Sum-rule bounds on the polarizability of thioketene

Thioketene, H₂CCS, is planar (yz), with C–C′–S in that order along the twofold axis z. It has C–H = 1.09 Å, C–C′ = 1.31 Å, C′–S = 1.56 Å and ∠HCC′ = 121°. Ĥ is the Coulomb Hamiltonian of 10 electrons (20 more are frozen) in 10 orbitals: 2b₂² 9a₁² 2b₁² 3b₂² 3b₁² of Hartree–Fock (RHF) in aug-cc-pVDZ, and the 5 virtual combinations spanning their coupled response to an electric field along z. Its rounded integrals define a finite-basis problem, not the continuum one. Energies are in Eh, with totals counted from E(RHF) = −474.386 Eh. The Fock levels are 2b₂ −0.627 (50% on C), 9a₁ −0.589 (65% on S), 2b₁ −0.502 (46% on C′), 3b₂ −0.427 (65% on S), 3b₁ −0.330 (56% on S), v₁ 0.057, v₂ 0.120, v₃ 0.235, v₄ 0.344 and v₅ 0.355. Percentages are uncertified weights of orbitals on sets of like atoms and, below, of vectors in excitations i → a of the RHF determinant (only the largest are listed).

ψ is the lowest of 5068 ¹A₁ states (in C₂v). An excited state n, at ω above it, has strength s = |⟨n|Z|ψ⟩|², where Z sums the electrons' coordinates. Bound α_zz = 2Σs/ω in atomic units, from the sums m_k = Σsωᵏ, which are expectation values in ψ, and a sharp floor under ω. Bounds are rounded outwards. Widths are taken from the printed bounds; other table entries, intermediate steps and diagnostics use unrounded values.

Z takes ψ into 5067 excited ¹A₁ states, as 42% 3b₁ → v₂, 28% 3b₂ → v₁ and 15% 9a₁ → v₃. The lowest (56% 3b₁ → v₂) has ω ≥ Δ = 0.229. Both ψ and Δ come from an untimed diagonalization, and are then verified. The sums are m₀ = 12.2653, m₁ = 4.60060, m₂ = 1.92897 and m₃ = 0.932128. Putting every ω at Δ gives Unsöld's α_zz ≤ 2m₀/Δ = 24.531/0.229 ≈ 108. The mean is a₁ = m₁/m₀ = 0.37509, so by convexity α_zz ≥ 24.531/0.37509 > 65.3. With the variance b₁² = m₂/m₀ − a₁² ≈ 0.01658, the worst case is a 2×2 matrix with elements a₁, b₁ and a* that has one level at Δ. That needs a* = 0.229 + 0.01658/(0.37509 − 0.229) ≈ 0.3425, so α_zz ≤ 24.531/(0.37509 − 0.01658/0.3425) ≈ 75.1. From m₃ the true element is a₂ ≈ 0.6508, and 24.531/(0.37509 − 0.01658/0.6508) ≈ 70.1 is a lower bound again. In general the sums through m_2k fix k Lanczos steps, and α_zz = 2m₀/(a₁ − b₁²/(a₂ − b₂²/…)). As the derivatives of 1/ω alternate in sign, this is too low when cut off after a_k (Gauss), and too high when closed by the a* that puts a pole at Δ (Radau):
k | a_k | b_k | a* | α_zz ≥ | ≤ | width/middle
1 | 0.3751 | 0.1288 | 0.3425 | 65.3 | 75.1 | 14%
2 | 0.6508 | 0.3067 | 0.5340 | 70.1 | 72.2 | 3.0%
3 | 1.306 | 0.5233 | 0.5837 | 70.80 | 71.25 | 0.63%
4 | 1.708 | 0.7955 | 0.7920 | 70.90 | 71.04 | 0.20%
5 | 1.663 | 0.9738 | 1.318 | 70.944 | 70.996 | 0.073%
6 | 2.122 | 1.012 | 1.503 | 70.965 | 70.987 | 0.031%

The 6 steps take 130 ms. At k = 2, Gauss puts the rounded strengths 10.61 at 0.324 and 1.65 at 0.702, and Radau 3.42 at 0.229, 8.44 at 0.408 and 0.40 at 0.923. The uncertified spectrum's main lines are 0.461 at 0.230 (56% 3b₁ → v₂), 2.19 at 0.301 (59% 3b₁² → v₁²) and 5.48 at 0.308 (39% 3b₂ → v₁). Radau's pole at Δ gives 41% of its bound, but the real level only 5.7% of α_zz. The upper side has 58% of the unrounded slack. The oscillator strengths sum to 2m₁ = 9.20, against 10 active electrons.

For comparison, coupled Hartree–Fock with all electrons and all of aug-cc-pVDZ gives α_zz = 79.2 (uncertified). At a frequency ν < 0.229, 2/ω becomes 1/(ω − ν) + 1/(ω + ν). At k = 6, the ν² coefficient of α_zz lies in [689.5, 694.6], and α_zz(ν) in:
ν | k = 1 | k = 2 | k = 6
0.069 | [67.6, 80.4] | [73.3, 76.4] | [74.425, 74.480]
0.14 | [75.9, 105.6] | [85.3, 95.5] | [88.13, 88.57]
0.21 | [95.2, 329.1] | [117, 245] | [130, 147]